Squares of spin sums for a Heisenberg magnet on two tetrahedra that share an edge

Site i has spin sᵢ and spin vector Sᵢ (ħ = 1). Enclose the lowest eigenvalue E₀ of
  (a) H = S₁·S₂ + S₁·S₃ + 2S₁·S₄ + S₂·S₃ + 2S₂·S₄ + S₃·S₄ + S₃·S₅ + S₃·S₆ + S₄·S₅ + 2S₄·S₆ + S₅·S₆, with all spins 5/2
  (b) H = 2S₁·S₂ + 3S₁·S₃ + 2S₁·S₄ + 3S₂·S₃ + 3S₂·S₄ + 2S₃·S₄ + S₃·S₅ + 2S₃·S₆ + S₄·S₅ + 2S₄·S₆ + 3S₅·S₆, with all spins 7/2

Bounds are rounded outwards (lower ones down, upper ones up). Percentages come from the rounded numbers as printed, and those for product states are rounded up.

(a) Each Sᵢ² is a number, so any diagonal may be added to the matrix of couplings. The diagonal (2, 2, 3, 6, 1, 2) makes it positive semidefinite:
  2H + 2S₁² + 2S₂² + 3S₃² + 6S₄² + S₅² + 2S₆² = (S₃ + S₄ + S₅ + S₆)² + (S₄ + S₆)² + (1/2)(S₁ + S₂ + 2S₃)² + (S₁ + S₂ + 2S₄)² + (1/2)(S₁ − S₂)².
So E₀ ≥ −[2·(35/4) + 2·(35/4) + 3·(35/4) + 6·(35/4) + 35/4 + 2·(35/4)]/2 = −70. Not every square can vanish:
  (S₁ + S₂ + 2S₃)² ≥ 5. With A = S₁ + S₂ and B = S₃ it equals 2(A + B)² − A² + 2B², which is least when A + B, A and B have the spins 3/2, 4 and 5/2.
  (S₁ + S₂ + 2S₄)² ≥ 5. With A = S₁ + S₂ and B = S₄ it equals 2(A + B)² − A² + 2B², which is least when the spins are 3/2, 4 and 5/2.
  (S₁ − S₂)² ≥ 5. With A = S₁ and B = S₂ it equals −(A + B)² + 2A² + 2B², which is least when the spins are 5, 5/2 and 5/2.
This adds [(1/2)·5 + 5 + (1/2)·5]/2, and E₀ ≥ −65.

For an upper bound, take coherent spins in a plane, with sites 1 to 6 at 0°, 0°, 180°, 180°, 0°, 0°. Each bond gives its coupling times sᵢsⱼ times a cosine. Leaving out any zeros, ⟨H⟩ = 25/4 + (25/4)·(−1) + (25/2)·(−1) + (25/4)·(−1) + (25/2)·(−1) + 25/4 + (25/4)·(−1) + (25/4)·(−1) + (25/4)·(−1) + (25/2)·(−1) + 25/4 = −50. For classical vectors of lengths sᵢ the same identity gives H ≥ −50, so this is a classical ground state.

To do better, take the state with
  S₃ + S₄ (spin 5) and S₁ + S₂ + S₅ + S₆ (spin 10) coupled to spin 5 up, with scalar product −55 and ⟨S₁ᶻ⟩ = ⟨S₂ᶻ⟩ = ⟨S₅ᶻ⟩ = ⟨S₆ᶻ⟩ = 55/24, ⟨S₃ᶻ⟩ = ⟨S₄ᶻ⟩ = −25/12
In a group of sites at its largest spin p, Sᵢ acts as sᵢ/p times the group's spin, and an inner bond gives sᵢsⱼ. The moments follow from a rule: if spins p and q are coupled to total spin S with Sᶻ = S, the first has the mean z component [S(S+1) + p(p+1) − q(q+1)]/(2S + 2). This gives ⟨H⟩ = 25/4 − 55/8 + 2·(−55/8) − 55/8 + 2·(−55/8) + 25/4 − 55/8 − 55/8 − 55/8 + 2·(−55/8) + 25/4 = −455/8 = −56.875.

Hence −65 ≤ E₀ ≤ −56.875, a gap of 14% of the trial energy's depth below the spectrum's mean (at 0).

(b) The diagonal (3, 4, 11/2, 9/2, 3/2, 6) makes the couplings positive semidefinite:
  2H + 3S₁² + 4S₂² + (11/2)S₃² + (9/2)S₄² + (3/2)S₅² + 6S₆² = (1/3)(3S₁ + 2S₂ + 3S₃ + 2S₄)² + (1/24)(8S₂ + 3S₃ + 5S₄)² + (1/6)(2S₃ + 2S₄ + 3S₅ + 6S₆)² + (1/840)(35S₃ − 31S₄)² + (11/35)S₄².
So E₀ ≥ −[3·(63/4) + 4·(63/4) + (11/2)·(63/4) + (9/2)·(63/4) + (3/2)·(63/4) + 6·(63/4)]/2 = −3087/16 = −192.9375. Also
  (35S₃ − 31S₄)² ≥ 7847. With A = S₃ and B = S₄ it equals −1085(A + B)² + 2310A² + 2046B², which is least when the spins are 7, 7/2 and 7/2.
  S₄² ≥ 63/4, as its spin is at least 7/2.
This adds [(1/840)·7847 + (11/35)·(63/4)]/2, and E₀ ≥ −4459/24 ≥ −185.7917.

For an upper bound, take coherent spins in a plane, with sites 1 to 6 at 0°, 0°, 180°, 180°, 240°, 30°. Then ⟨H⟩ = 49/2 + (147/4)·(−1) + (49/2)·(−1) + (147/4)·(−1) + (147/4)·(−1) + 49/2 + (49/4)·(1/2) + (49/2)·(−√3/2) + (49/4)·(1/2) + (49/2)·(−√3/2) + (147/4)·(−√3/2) = −147/2 − 343√3/8 ≤ −147.7616. For classical vectors the same identity gives H ≥ −2401/16, so no product state is more than 1.6% deeper.

To do better, take the state with
  S₃ + S₄ + S₅ (spin 21/2) and S₁ + S₂ + S₆ (spin 21/2) coupled to spin 0, with scalar product −483/4
This gives ⟨H⟩ = 2·(49/4) + 3·(−161/12) + 2·(−161/12) + 3·(−161/12) + 3·(−161/12) + 2·(49/4) + 49/4 + 2·(−161/12) + 49/4 + 2·(−161/12) + 3·(−161/12) = −168.

Hence −185.7917 ≤ E₀ ≤ −168, a gap of 11% of the trial energy's depth below the spectrum's mean (at 0).